The vorticity at which a superconducting disc nucleates in a uniform field

The linearized Ginzburg–Landau operator H = (−i∇ − A)² − 6r² acts on the continuum disc r < 1, with ∂ψ/∂r = −2ψ at r = 1. The field is B = 8, plus a line of 2/3 flux quanta at the centre, where ψ vanishes, so A_φ = (2/3)/r + 4r. Which angular factor e^(imφ) has the lowest level E, and what is E?

Bounds, including those on the potential, are rounded outwards (lower ones down, upper ones up). Gaps come from the printed numbers.

The enclosed flux is Φ = 2/3 + 4r² quanta, and sector m has the potential (m − Φ)²/r² − 6r². Since 2/3 ≤ Φ ≤ 14/3, any m < 0 or m > 5 has a higher potential everywhere than the nearer of those two, and can't be lowest. Put x = r² and write the radial function as r^|m − 2/3| f(x). For f > 0 obeying the boundary conditions, a sector's lowest level lies within the range of Hf/f (Barta). When its numerator and denominator are expanded in x^j(1 − x)^(n − j), with n the larger degree, Hf/f is a weighted mean of the ratios of their coefficients. Numerical solutions suggest separating the sectors at 4.8.

The potential alone exceeds 9.5 for m = 0.

m = 2: Hf = [−12x f″ − 28f′ − (32 − 30x)f]/3, with f′(1) = −(5/3)f(1).
  f = 15 − 23x + 16x² − 6x³ + x⁴, f′ = −23 + 32x − 18x² + 4x³,
  Hf/f = (164 − 94x − 266x² + 416x³ − 212x⁴ + 30x⁵)/(45 − 69x + 48x² − 18x³ + 3x⁴).
The ratios are 164/45 ≈ 3.64, 726/156 ≈ 4.65, 998/222 ≈ 4.50, 694/162 ≈ 4.28, 266/60 ≈ 4.43, 38/9 ≈ 4.22, all below 4.8.

m = 1: Hf = [−12x f″ − 16f′ − (8 − 30x)f]/3, with f′(1) = −(7/6)f(1).
  f = 24 − 36x + 27x² − 11x³ + 2x⁴, f′ = −36 + 54x − 33x² + 8x³,
  Hf/f = (384 − 504x + 24x² + 482x³ − 346x⁴ + 60x⁵)/(72 − 108x + 81x² − 33x³ + 6x⁴).
The ratios are 384/72 ≈ 5.33, 1416/252 ≈ 5.62, 1848/369 ≈ 5.01, 1370/282 ≈ 4.86, 594/111 ≈ 5.35, 100/18 ≈ 5.56, all above 4.8.

m = 3: Hf = [−12x f″ − 40f′ − (56 − 30x)f]/3, with f′(1) = −(13/6)f(1).
  f = 41 − 74x + 64x² − 35x³ + 12x⁴ − 2x⁵, f′ = −74 + 128x − 105x² + 48x³ − 10x⁴,
  Hf/f = (664 − 1282x + 916x² + 232x³ − 842x⁴ + 472x⁵ − 60x⁶)/(123 − 222x + 192x² − 105x³ + 36x⁴ − 6x⁵).
The ratios are 664/123 ≈ 5.40, 2702/516 ≈ 5.24, 4466/927 ≈ 4.82, 4356/903 ≈ 4.82, 2490/498 ≈ 5.00, 722/147 ≈ 4.91, 100/18 ≈ 5.56, all above 4.8.

m = 4: Hf = [−12x f″ − 52f′ − (80 − 30x)f]/3, with f′(1) = −(8/3)f(1).
  f = 27 − 50x + 38x² − 14x³ + 2x⁴, f′ = −50 + 76x − 42x² + 8x³,
  Hf/f = (440 − 54x − 1348x² + 1556x³ − 580x⁴ + 60x⁵)/(81 − 150x + 114x² − 42x³ + 6x⁴).
The ratios are 440/81 ≈ 5.43, 2146/255 ≈ 8.42, 2836/324 ≈ 8.75, 1588/210 ≈ 7.56, 472/69 ≈ 6.84, 74/9 ≈ 8.22, all above 4.8.

m = 5: Hf = [−12x f″ − 64f′ − (104 − 30x)f]/3, with f′(1) = −(19/6)f(1).
  f = 68 − 126x + 85x² − 21x³, f′ = −126 + 170x − 63x²,
  Hf/f = (992 + 2224x − 7076x² + 4734x³ − 630x⁴)/(204 − 378x + 255x² − 63x³).
The ratios are 992/204 ≈ 4.86, 6192/438 ≈ 14.14, 5548/345 ≈ 16.08, 1222/129 ≈ 9.47, 244/18 ≈ 13.56, all above 4.8.

So the ground state has m = 2. Polynomials fitted to flatten Hf/f about the numerical energies, checked exactly, for it and for m = 3, which lies about 0.732 higher:
degree | E ≥ | E ≤ | m = 3 level ≥ | ≤ | E's gap/splitting | seconds
3 | 3.5 | 4.9 | 3.8 | 5.9 | 1.9 | 0.01
4 | 4.24 | 4.39 | 4.91 | 5.18 | 0.20 | 0.01
6 | 4.3188 | 4.3200 | 5.0506 | 5.0525 | 0.0016 | 0.02
8 | 4.3193578 | 4.3193617 | 5.0515589 | 5.0515658 | 5.3e-6 | 0.03

The candidate sectors' lowest levels are about 15.481 (m = 0), 5.305 (m = 1), 4.3194 (m = 2), 5.0516 (m = 3), 7.748 (m = 4) and 12.501 (m = 5).

The lowest sector as B is scaled, with the flux line fixed:
factor | m | lower | upper
0.3 | 1 | 1.0682 | 1.0683
0.55 | 1 | 1.9607 | 1.9608
0.85 | 2 | 3.5912 | 3.5913
1 | 2 | 4.3193 | 4.3194
1.1 | 2 | 4.9586 | 4.9587